Free energy of the spin-½ Heisenberg antiferromagnet in a field on the square lattice at T = 5

The infinite square lattice has a site at each integer (x,y). Bonds join sites that differ by (1,0) or (0,1). Each site has Pauli matrices σ = (X, Y, Z), and H is the sum of σᵢ·σⱼ over bonds and −Zᵢ over sites. Bound f = −T ln tr e^(−H/T) per site.

Bounds are rounded outwards (lower ones down, upper ones up). Gaps and their scale Δ come from the printed numbers, and Δ is rounded up.

Cover the lattice with copies of a tile of N sites. The product of their Gibbs states gives Nf ≤ −T ln tr e^(−H_tile/T) + ⟨cut bonds⟩ (Gibbs–Bogoliubov). For a lower bound, put bonds related by H's symmetries in one class, and divide each coupling in the tile by the share of its class that the tiles keep. H is then the mean of that tiling's symmetric images, and as f is concave in H, Nf is at least the scaled tile's free energy.

The tile 1 = (0,0), 2 = (0,1), repeated by (1,0) and (0,2), has these levels, with Sᶻ = ΣZᵢ/2.
total spin 0: −3
total spin 1: 1
These are without the field, which adds −2 Sᶻ.
The trace is e^(3/5) + e^(1/5) + e^(−1/5) + e^(−3/5) ≈ 4.4111, and the cut bonds add 0.0697, so f ≤ −3.6754. Scaling 1–2 by 4 makes the trace e^(12/5) + e^(−2/5) + e^(−4/5) + e^(−6/5) ≈ 12.44402, so f ≥ −6.3032.

The tile 1 = (0,−1), 2 = (0,0), 3 = (0,1), repeated by (1,0) and (0,3), has these levels.
total spin 1/2: −4, 0
total spin 3/2: 2
These are without the field, which adds −2 Sᶻ.
The trace is e^(1) + e^(3/5) + 2e^(1/5) + 2e^(−1/5) + e^(−3/5) + e^(−1) ≈ 9.5374, and the cut bonds add 0.0904, so f ≤ −3.7285. Scaling 1–2, 2–3 by 3 makes the trace e^(13/5) + e^(11/5) + e^(1/5) + e^(−1/5) + e^(−3/5) + … ≈ 25.857, so f ≥ −5.4210.

The tile 1 = (0,−1), 2 = (1,−1), 3 = (0,0), 4 = (1,0), repeated by (2,0) and (0,2), has these levels.
total spin 0: −8, 0
total spin 1: −4, 0 (×2)
total spin 2: 4
These are without the field, which adds −2 Sᶻ.
The trace is e^(8/5) + e^(6/5) + e^(4/5) + 3e^(2/5) + 4 + … ≈ 21.9375, and the cut bonds add 0.06142, so f ≤ −3.8448. Scaling 1–2, 1–3, 2–4, 3–4 by 2 makes the trace e^(16/5) + e^(2) + e^(8/5) + e^(6/5) + 2e^(2/5) + … ≈ 48.70, so f ≥ −4.8571.

The tile 1 = (−1,−1), 2 = (0,−1), 3 = (−1,0), 4 = (0,0), 5 = (−1,1), 6 = (0,1), repeated by (2,0) and (0,3), has these levels.
total spin 0: the characteristic polynomial has the factor E³ + 15E² + 27E − 51, and the levels are −12.518, −5, −3.611, −1, 1.128
total spin 1: the characteristic polynomial has the factor E⁴ + 10E³ − 8E² − 138E + 7, and the levels are −9.241, −2 − √17, −5, −4.296, −3, 0.051, 1, −2 + √17, 3.486
total spin 2: −3, 1 (×2), 3, 5
total spin 3: 7
These are without the field, which adds −2 Sᶻ.
With them unrounded, the trace is e^(2.50) + e^(2.25) + e^(1.85) + e^(1.62) + e^(1.45) + … ≈ 108.92, and the cut bonds add 0.0755, so f ≤ −3.8962. Scaling 1–2, 1–3, 2–4, 3–4, 3–5, 4–6, 5–6 by 12/7 makes the trace e^(4.29) + e^(3.57) + e^(3.17) + e^(2.77) + e^(2.50) + … ≈ 261.78, so f ≥ −4.6396.

These are the bounds from the most compact tiles found, with times that leave out that search.
N | bonds kept | f ≥ | f ≤ | time
2 | 1 of 4 | −6.3032 | −3.6754 | 0.01 s
3 | 2 of 6 | −5.4210 | −3.7285 | 0.01 s
4 | 4 of 8 | −4.8571 | −3.8448 | 0.02 s
6 | 7 of 12 | −4.6396 | −3.8962 | 0.04 s
8 | 10 of 16 | −4.5582 | −3.9222 | 0.05 s
9 | 12 of 18 | −4.4873 | −3.9472 | 0.08 s
11 | 15 of 22 | −4.4618 | −3.9558 | 0.8 s
12 | 17 of 24 | −4.4266 | −3.9730 | 4 s

Now order the sites by y, then x. Give each a shield, a few earlier sites, and let h be its bonds to earlier sites plus its field. By strong subadditivity, f is at least the mean over sites of ⟨h⟩ − T[S(site and shield) − S(shield)]. Each term alone is at least −T ln λmax(R), where R is e^(−h/T) traced over the site.
(0,0) has the earlier neighbours (−1,0), (0,−1), and R has eigenvalues 2.040, 2.241, 2.420, 2.604. Its shield then grows by (1,−1), (2,−1), (3,−1), (−2,0).
So −5 ln(2.604) gives f ≥ −4.79. The Markov entropy decomposition instead minimizes that mean over density matrices that agree wherever their images under H's symmetries overlap, with shields grown to k sites. Its gap to the best tiling's f ≤ −3.9730 is given relative to Δ = 0.712, the most that the best lower bound lets f lie below −T ln 2.
k | unknown averages | f ≥ | gap/Δ | time
2 | 8 | −4.3722 | 56% | 0.06 s
3 | 23 | −4.2017 | 32% | 0.07 s
4 | 115 | −4.1887 | 30% | 0.3 s
5 | 481 | −4.1880 | 30% | 2 s
6 | 1621 | −4.1775 | 29% | 23 s

These are some uncertified averages in the density matrices that attain those bounds, with a dash where none of them holds the sites.
average | k = 2 | k = 3 | k = 6
⟨XX⟩ on (0,0), (1,0) | −0.289 | −0.242 | −0.227
⟨ZZ⟩ on (0,0), (1,0) | −0.276 | −0.231 | −0.216
⟨Z⟩ on (0,0) | 0.084 | 0.088 | 0.090
⟨ZZ⟩ on (0,0), (1,−1) | 0.330 | 0.120 | 0.081
⟨ZZ⟩ on (−1,0), (1,−1) | – | −0.245 | −0.017

For comparison, the high-temperature series −T ln 2 − (7/2)T⁻¹ − (5/12)T⁻³ is no bound. It is set beside the bounds on f here.
T | k = 4 ≥ | tiles ≤ | series
20 | −14.039 | −13.992 | −14.038
10 | −7.286 | −7.189 | −7.282
5 | −4.189 | −3.973 | −4.169
5/2 | −3.183 | −2.673 | −3.160
5/4 | −3.217 | −2.321 | −3.880